Quantum bond vibrations in a C₉H₇⁻ skeleton with one four-membered ring and one five-membered ring

In a Su–Schrieffer–Heeger model without Coulomb terms, 10 π electrons in all, each of spin ½, move on 9 carbon atoms, bonded along 1–2–3–4–5–6–7–8–9–5, 3–6. The one-electron matrix h has −t on each of the 10 bonds, and each t is the coordinate of its own untruncated oscillator, with the potential (t − 1)²/κ and the quantum ω. In units of an unstrained bond's hopping, κ = 0.6 and ω = 0.05. Enclose the ground energy E, counted from the free oscillators' zero-point energy.

Bounds are rounded outwards (lower ones down, upper ones up), and both terms of a bond's energy are rounded so as to lower it. The tables' gaps come from the printed numbers.

At t = 1, det(x + h) = x(x − 1)(x⁷ + x⁶ − 9x⁵ − 9x⁴ + 20x³ + 18x² − 10x − 6). The occupied Hückel levels are −2.453, −1.533, −1.000, −0.734, 0, which before rounding give −11.439. A Lewis structure that doubles 2–3, 4–5, 6–7, 8–9, at t = 1.6, gives E ≤ −4·2.6 = −10.4.

At any geometry the electrons' energy is at least −tr|X| + μ, with X = h − μ, and tr|X| ≤ tr(A + XA⁻¹X)/2 for every matrix A > 0. That is quadratic in the t's, so H lies above a set of softened harmonic oscillators. For μ = 0 and a diagonal A, each atom adds −A/2. A bond gains −ct², with c the mean of 1/A on its two atoms, and its ground energy is −c/(1 − κc) + (ω/2)(√(1 − κc) − 1).
A = 2.1, as in McClelland's bound, gives E ≥ −9·1.05 − 10(0.6667 + 0.0039) = −16.156. Better, take A = 1.5 on the one atom with one bond, 2 on the five atoms with two bonds and 2.4 on the three atoms with three bonds:
one bond of type 1–2: c = 7/12, 1 − κc = 13/20, energy −0.8975 − 0.0049
two bonds of type 2–2: c = 1/2, 1 − κc = 7/10, energy −0.7143 − 0.0041
five bonds of type 2–3: c = 11/24, 1 − κc = 29/40, energy −0.6322 − 0.0038
two bonds of type 3–3: c = 5/12, 1 − κc = 3/4, energy −0.5556 − 0.0034
So E ≥ −(1·1.5 + 5·2 + 3·2.4)/2 − 1·0.9024 − 2·0.7184 − 5·0.636 − 2·0.559 = −15.9872.

From above, relaxing the bonds to t = 1 + κp, with p the bond order, moves the levels to −3.21, −2.16, −1.38, −1.00, −0.22, at an elastic cost of 2.266. From the unrounded levels, that determinant gives E ≤ −13.655, and mixing in states with one phonon and one electron–hole pair gives E ≤ −13.671 (30 ms). The unrounded levels' HOMO–LUMO gap goes from 0.440 to 1.014. The tables give upper minus lower bound relative to the upper bound's gain over Hückel, here 2.232. The choice A = |X|, with μ at the Fermi level, makes the inequality exact at one geometry. At the relaxed one its diagonal is 1.41, 1.90, 1.96, 1.55, 1.99, 1.96, 1.83, 1.80, 1.81. The first two rows are worked above, and each later bound is a separate certificate with a full matrix A.
A | E ≥ | gap
a number | −16.156 | 111%
by number of bonds | −15.9872 | 104%
|X| with every t ≈ 1.34 | no bound: the oscillators are unstable | undefined
|X| at the relaxed geometry | −13.733 | 2.8%
optimized (80 ms) | −13.731 | 2.7%

At the relaxed geometry the comparison potential touches the true one and is convex, so for classical nuclei that geometry is the global minimum (to 10⁻⁶ in energy). The optimized A leaves frequencies of 0.41, 0.60, 0.63, 0.67, 0.70, 0.70, 0.80, 0.82, 0.83, 0.87 times ω. Against the determinant it loses 0.076, 1.2% of that in the potential's minimum and 98.8% in zero-point energy, while the phonon admixture gains 0.016. Uncertified:
bonds | Hückel p | relaxed t | mean t in the lower bound
1–2 | 0.84 | 1.54 | 1.54
2–3 | 0.50 | 1.24 | 1.25
3–4 | 0.76 | 1.51 | 1.49
3–6 | 0.21 | 1.09 | 1.10
4–5 | 0.32 | 1.14 | 1.15
5–6 | 0.54 | 1.34 | 1.33
5–9 | 0.62 | 1.39 | 1.38
6–7 | 0.68 | 1.41 | 1.41
7–8 | 0.60 | 1.37 | 1.37
8–9 | 0.65 | 1.39 | 1.39

one change | range of relaxed t | E ≥, relaxed A | E ≥, optimized A | E ≤ | gap
ω = 0.03 | as above | −13.702 | −13.702 | −13.665 | 1.7%
ω = 0.3 | as above | −14.113 | −14.083 | −13.737 | 15%
ω = 0.5 | as above | −14.418 | −14.342 | −13.781 | 24%
ω = 1 | as above | −15.179 | −14.931 | −13.869 | 44%
κ = 0.1 | 1.02 to 1.09 | −11.819 | −11.819 | −11.804 | 4.1%
κ = 0.2 | 1.04 to 1.17 | −12.199 | −12.199 | −12.172 | 3.7%
κ = 0.3 | 1.05 to 1.26 | −12.580 | −12.580 | −12.543 | 3.4%
κ = 1.2 | 1.13 to 2.13 | unstable | −16.077 | −15.980 | 2.1%
κ = 1.5 | 1.15 to 2.43 | unstable | −17.278 | −17.155 | 2.2%